Handy–Bessis bounds for the potential −1/r + 0.5r + 2r² (two dimensions, ℓ = 0)

A particle in two dimensions has H = p² + V(r), with V = −1/r + 0.5r + 2r² and ħ = 2m = 1. Its angular momentum is ℓ = 0. Bound the lowest level of this sector, E₀.

Bounds, including derived ones, are rounded outwards (lower ones down, upper ones up). Widths come from the printed numbers.

The reduced radial function u obeys −u″ + Uu = Eu, with U = −0.25r⁻² − r⁻¹ + 0.5r + 2r², and vanishes at the origin like √r. The lowest state has no node, so μₜ = ∫rᵗ Gu dr, with G = √r, are the moments of a positive measure. For a test function Gh, (H − E)Gh = GR with
  R = −h″ − r⁻¹h′ + (2r² + 0.5r − r⁻¹ − E)h.
At E = E₀, ∫GRu dr = 0. Taking h = rᵗ gives
  2μₜ₊₂ + 0.5μₜ₊₁ − Eμₜ − μₜ₋₁ − t²μₜ₋₂ = 0
With μ₀ = 1, in terms of E, μ₁ and μ₋₁,
  μ₂ = 0.5E − 0.25μ₁ + 0.5μ₋₁
  μ₃ = (8 − 2E + μ₁ + 8Eμ₁ + 6μ₋₁)/16
  μ₄ = (120 + 2E + 16E² + 31μ₁ − 16Eμ₁ − 6μ₋₁ + 16Eμ₋₁)/64
  μ₅ = (−120 + 126E − 32E² + 1089μ₁ + 24Eμ₁ + 64E²μ₁ + 70μ₋₁ + 32Eμ₋₁)/256

Their Hankel matrix must be positive, also when weighted by r⁻¹. For instance,
  μ₂ − μ₁² = 0.5E − 0.25μ₁ + 0.5μ₋₁ − μ₁² ≥ 0
  μ₁μ₃ − μ₂² = −0.25E² + 0.5μ₁ + 0.125Eμ₁ − 0.5Eμ₋₁ + 0.5Eμ₁² + 0.625μ₁μ₋₁ − 0.25μ₋₁² ≥ 0
Where that fails, some h has R > 0, which the integral above forbids at E₀. At E = 0,
  h = r² − 3.3r + 3.15
  h′ = 2r − 3.3
  h″ = 2
  R = 2r⁴ − 6.1r³ + 4.65r² + 0.575r − 0.7 + 0.15r⁻¹
R is positive for r > 0, with minimum 0.24 at r ≈ 0.280. As h > 0 too, the local energy E + R/h exceeds E, and E₀ > 0 (Barta).
At E = 0.9,
  h = r⁴ − 3.6r³ + 14r − 14.2
  h′ = 4r³ − 10.8r² + 14
  h″ = 12r² − 21.6r
  R = 2r⁶ − 6.7r⁵ − 2.7r⁴ + 30.24r³ − 33.8r² + 12.7r − 1.22 + 0.2r⁻¹
R is positive for r > 0, with minimum 0.22 at r ≈ 0.723. Here h changes sign at r ≈ 1.60. Kept only where h < 0, so that hR < 0, the test function is a trial state of energy below E, so E₀ < 0.9.
The table has the best bounds found as more moments are used, each with an exactly checked h. Diagonalization guides the search for E. The interval's width is relative to the first excitation energy in this sector, E₁ − E₀ ≈ 6.87.

moments up to | matrix size | E₀ | width | seconds
r² | 2 | none | — | 0.02
r⁴ | 3 | ≥ 0.16 | — | 0.04
r⁶ | 4 | [0.20, 0.79] | 0.086 | 0.05
r⁸ | 5 | [0.535, 0.65] | 0.017 | 0.04
r¹⁰ | 6 | [0.5829, 0.598] | 0.0022 | 0.05
r¹² | 7 | [0.5831, 0.5862] | 4.5×10⁻⁴ | 0.06
r¹⁴ | 8 | [0.58543, 0.58579] | 5.2×10⁻⁵ | 0.07
r¹⁶ | 9 | [0.585566, 0.585602] | 5.2×10⁻⁶ | 0.09
r²⁰ | 11 | [0.58557568, 0.5855767] | 1.5×10⁻⁷ | 0.1

With moments up to r⁶: without the matrix weighted by r⁻¹, only E₀ ≥ −0.1 is found. Any positive factor may multiply both the measure and the test function, which changes the recursion. With moments up to r⁶, and factors scaled to the diagonalized state's size:

factor | E₀ | width
exp(−0.7r) | [0.44, 0.73] | 0.042
exp(−2r) | [0.51, 0.70] | 0.028
exp(−5r) | [0.23, 1.8] | 0.23
exp(−0.5r²) | [0.52, 0.70] | 0.026
exp(−r²) | ≤ 0.67 | —
exp(−3r²) | ≤ 1.3 | —

With the factor exp(−0.5r²),
  R = −h″ + (2r − r⁻¹)h′ + (r² + 0.5r + 2 − r⁻¹ − E)h
  μₜ₊₂ + 0.5μₜ₊₁ + [2(t + 1) − E]μₜ − μₜ₋₁ − t²μₜ₋₂ = 0
At E = 0.5,
  h = r⁴ − 5r³ + 13r² − 24r + 23.9
  h′ = 4r³ − 15r² + 26r − 24
  h″ = 12r² − 30r + 26
  R = r⁶ − 4.5r⁵ + 20r⁴ − 56r³ + 72.4r² − 40.05r + 7.85 + 0.1r⁻¹
R is positive for r > 0, with minimum 0.20 at r ≈ 1.47. Also h > 0, so E₀ > 0.5.
At E = 0.75,
  h = r⁴ + 100r³ − 500r² + 1300r − 1450
  h′ = 4r³ + 300r² − 1000r + 1300
  h″ = 12r² + 600r − 1000
  R = r⁶ + 100.5r⁵ − 440.75r⁴ + 1774r³ − 3541r² + 3100r − 1112.5 + 150r⁻¹
R is positive for r > 0, with minimum 29 at r ≈ 1.08. Here h changes sign at r ≈ 2.06, so E₀ < 0.75.

moments up to | E₀ with this factor | width | seconds
r² | none | — | 0.02
r⁴ | [−0.3, 1.5] | 0.26 | 0.03
r⁶ | [0.52, 0.70] | 0.026 | 0.03
r⁸ | [0.5806, 0.600] | 0.0028 | 0.03
r¹⁰ | [0.58518, 0.5868] | 2.4×10⁻⁴ | 0.03
r¹² | [0.585545, 0.58568] | 2.0×10⁻⁵ | 0.06
r¹⁴ | [0.5855736, 0.585584] | 1.5×10⁻⁶ | 0.07
r¹⁶ | [0.58557583, 0.5855767] | 1.3×10⁻⁷ | 0.08

Perturbation theory about the Coulomb potential −2/r, whose lowest state is √r exp(−2r), multiplies that state by 1 + h₁ + h₂ + …, with
  h₁ = (12r − 3r² − 2r³)/12
  h₂ = (8775r² − 5640r³ − 1950r⁴ + 1248r⁵ + 320r⁶)/23040
Its partial sums, of the terms as rounded, compare with the best bounds on E₀ as follows.

order | energy term | sum | (sum − nearer bound)/(E₁ − E₀)
0 and 1 | 1 | 1.0000 | 0.060
2 | −67/128 ≈ −0.5234 | 0.4766 | −0.016
3 | 107/512 ≈ 0.2090 | 0.6856 | 0.015
4 | ≈ −0.5505 | 0.1351 | −0.066
5 | ≈ 3.5241 | 3.6592 | 0.45
6 | ≈ −30.7229 | −27.0637 | −4.0

Let E* be the lowest level for ℓ = 1. With test functions r^(3/2) exp(−0.5r²) h,
  R = −h″ + (2r − 3r⁻¹)h′ + (r² + 0.5r + 4 − r⁻¹ − E)h
  μₜ₊₂ + 0.5μₜ₊₁ + [2(t + 2) − E]μₜ − μₜ₋₁ − t(t + 2)μₜ₋₂ = 0
  μ₂ = −4 + E − 0.5μ₁ + μ₋₁
  μ₃ = 3 − 0.5E − 5.75μ₁ + Eμ₁ + 2.5μ₋₁
  μ₄ = 38.5 − 11.75E + E² + 7.875μ₁ − Eμ₁ − 9.25μ₋₁ + Eμ₋₁
At E = 4.9,
  h = r² − 7r + 13
  h′ = 2r − 7
  h″ = 2
  R = r⁴ − 6.5r³ + 12.6r² − 2.2r − 12.7 + 8r⁻¹
R is positive for r > 0, with minimum 0.19 at r ≈ 1.04. Also h > 0, so E* > 4.9.
At E = 5.1,
  h = r⁴ − 8.3r³ + 16.3r² + 30r − 100.4
  h′ = 4r³ − 24.9r² + 32.6r + 30
  h″ = 12r² − 49.8r + 32.6
  R = r⁶ − 7.8r⁵ + 19.05r⁴ − 3.52r³ − 53.83r² + 85r − 49.96 + 10.4r⁻¹
R is positive for r > 0, with minimum 0.062 at r ≈ 1.43. Here h changes sign at r ≈ 3.64, so E* < 5.1.
Moments up to r¹⁶ put E* in [5.09216417, 5.09216419], and E* − E₀ in [4.50658747, 4.50658836].